The monomer–dimer gas on a three-dimensional net with coordination 4, 6 and 8

The infinite net has sites A, B and C in each cell (r₁,r₂,r₃). The bonds are A–B, A–B(0,1,0), A–C, A–C(0,0,−1), B–B(0,1,−1), B–C(1,0,0), B–C(1,−1,0), C–C(0,1,0), C–C(0,0,1) and their translates, where a bare letter means cell 0. Dimers cover bonds, no two sharing a site, with activity z = 1/2. Bound the pressure p = lim (ln Z)/N per site.

Bounds are rounded outwards (lower ones down, upper ones up). Gaps and percentages come from the printed numbers.

By Heilmann–Lieb the matching polynomial's roots are real, with squares x ≤ 4(8 − 1) = 28. So p is the mean of g(x) = ½ ln(1 + (1/2)x), whose derivatives alternate in sign. By Godsil, ⟨xᵏ⟩ counts closed walks of length 2k on the tree of self-avoiding paths.

From A, the paths of 1, 2, … steps number 4, 24, 134, 692, 3538, and the closed walks of 2, 4, … steps 4, 4² + 2×5 + 2×7 = 40, 4³ + 2×4×24 + 2×5² + 2×7² + 134 = 538, then 8326 and 139500.
From B, the paths of 1, 2, … steps number 6, 30, 164, 872, 4452, and the closed walks of 2, 4, … steps 6, 6² + 2×3 + 2×5 + 2×7 = 66, 6³ + 2×6×30 + 2×3² + 2×5² + 2×7² + 164 = 906, then 14030 and 234098.
From C, the paths of 1, 2, … steps number 8, 44, 220, 1114, 5668, and the closed walks of 2, 4, … steps 8, 8² + 2×3 + 2×5 + 4×7 = 108, 8³ + 2×8×44 + 2×3² + 2×5² + 4×7² + 220 = 1700, then 28874 and 513510.
With two rings of 3 bonds per cell, the mean first departs from that on the tree of all non-reversing paths at k = 3: 1052 − 6×2/3 = 1048.

For k = 0, 1, …, the moments mₖ = ⟨xᵏ⟩ begin 1, 6, 214/3, 1048, 51230/3, 887108/3, 15982480/3, 98678264. The means of (28 − x)xᵏ begin 22, 290/3, 2848/3, 36802/3, 182444, 8856544/3.

A Gauss, Radau or Lobatto rule replaces the spectrum by a few weighted nodes with the same moments up to order K, fixing none, one or both ends of x's range as nodes. The others are the roots of a polynomial that is orthogonal under the weight which vanishes at those ends. The rule integrates a Hermite interpolant of g, whose remainder has one sign, so rules with a node at 0 give lower bounds and the others upper bounds.
K = 1: Lobatto gives (11/14) g(0) + (3/14) g(28), so p ≥ 0.290.
   Gauss gives g(6), so p ≤ 0.694.
K = 2: Radau gives (53/107) g(0) + (54/107) g(107/9), so p ≥ 0.489.
   Radau gives (726/779) g(145/33) + (53/779) g(28) ≈ 0.542 + 0.092, so p ≤ 0.634.
K = 3: Lobatto gives 0.43417 g(0) + 0.54145 g(1424/145) + 0.024379 g(28) ≈ 0 + 0.481 + 0.033, so p ≥ 0.514.
   Gauss, from the roots of 159x² − 2790x + 5398, gives 0.7114 g(2.214) + 0.2886 g(15.33) ≈ 0.265 + 0.312, so p ≤ 0.577.
K = 4: Radau, from the roots of 2699x² − 62331x + 269621, gives 0.3270 g(0) + 0.4897 g(5.765) + 0.1833 g(17.33) ≈ 0 + 0.332 + 0.208, so p ≥ 0.540.
   Radau, from the roots of 25967x² − 400753x + 640369, gives 0.65629 g(1.8102) + 0.3347 g(13.62) + 0.009017 g(28) ≈ 0.212 + 0.344 + 0.012, so p ≤ 0.568.
K = 5: Lobatto, from the roots of 640369x² − 13478546x + 51103583, gives 0.3000 g(0) + 0.4764 g(4.961) + 0.2203 g(16.09) + 0.003304 g(28) ≈ 0 + 0.297 + 0.243 + 0.004, so p ≥ 0.544.
   Gauss, from the roots of 264491x³ − 7544892x² + 51631919x − 48775786, gives 0.52875 g(1.1211) + 0.34447 g(8.879) + 0.12678 g(18.53) ≈ 0.1177 + 0.2917 + 0.1476, so p ≤ 0.557.

Gaps are relative to the last row's midpoint, p ≈ 0.552, and K = 9 is skipped.
K | p ≥ | p ≤ | gap/p
6 | 0.5491 | 0.5553 | 1.1%
7 | 0.5499 | 0.5530 | 0.56%
8 | 0.5510 | 0.5526 | 0.29%
10 | 0.55154 | 0.55190 | 0.065%
These rules and 10 exact moments took 2 s. The Mayer series begins 3/2 − 107/24 + 131/6 − 25615/192 ≈ −114.5, with growing terms. Over a range of z, K = 8 gives:
z | p ≥ | p ≤
1/8 | 0.239093 | 0.239103
1/4 | 0.37505 | 0.37522
1/2 | 0.5510 | 0.5526
1 | 0.7624 | 0.7697
2 | 1.000 | 1.024
5 | 1.342 | 1.408

The covered share of the sites is ρ = ⟨zx/(1 + zx)⟩. Its derivatives in x alternate too, and the rules without the top node are Padé approximants. These are the first few.
ρ ≤ 6z/(1 + 6z) = 0.7500
ρ ≥ 54z/(9 + 107z) = 0.4320
ρ ≤ (954z + 5398z²)/(159 + 2790z + 5398z²) ≤ 0.6291
ρ ≥ (48582z + 544372z²)/(8097 + 186993z + 808863z²) ≥ 0.5279
K = 10 gives 0.5646 ≤ ρ ≤ 0.5671. The Bethe approximation, which ignores rings, gives p ≈ 0.55218, and that lies 0.051% of p above the upper bound.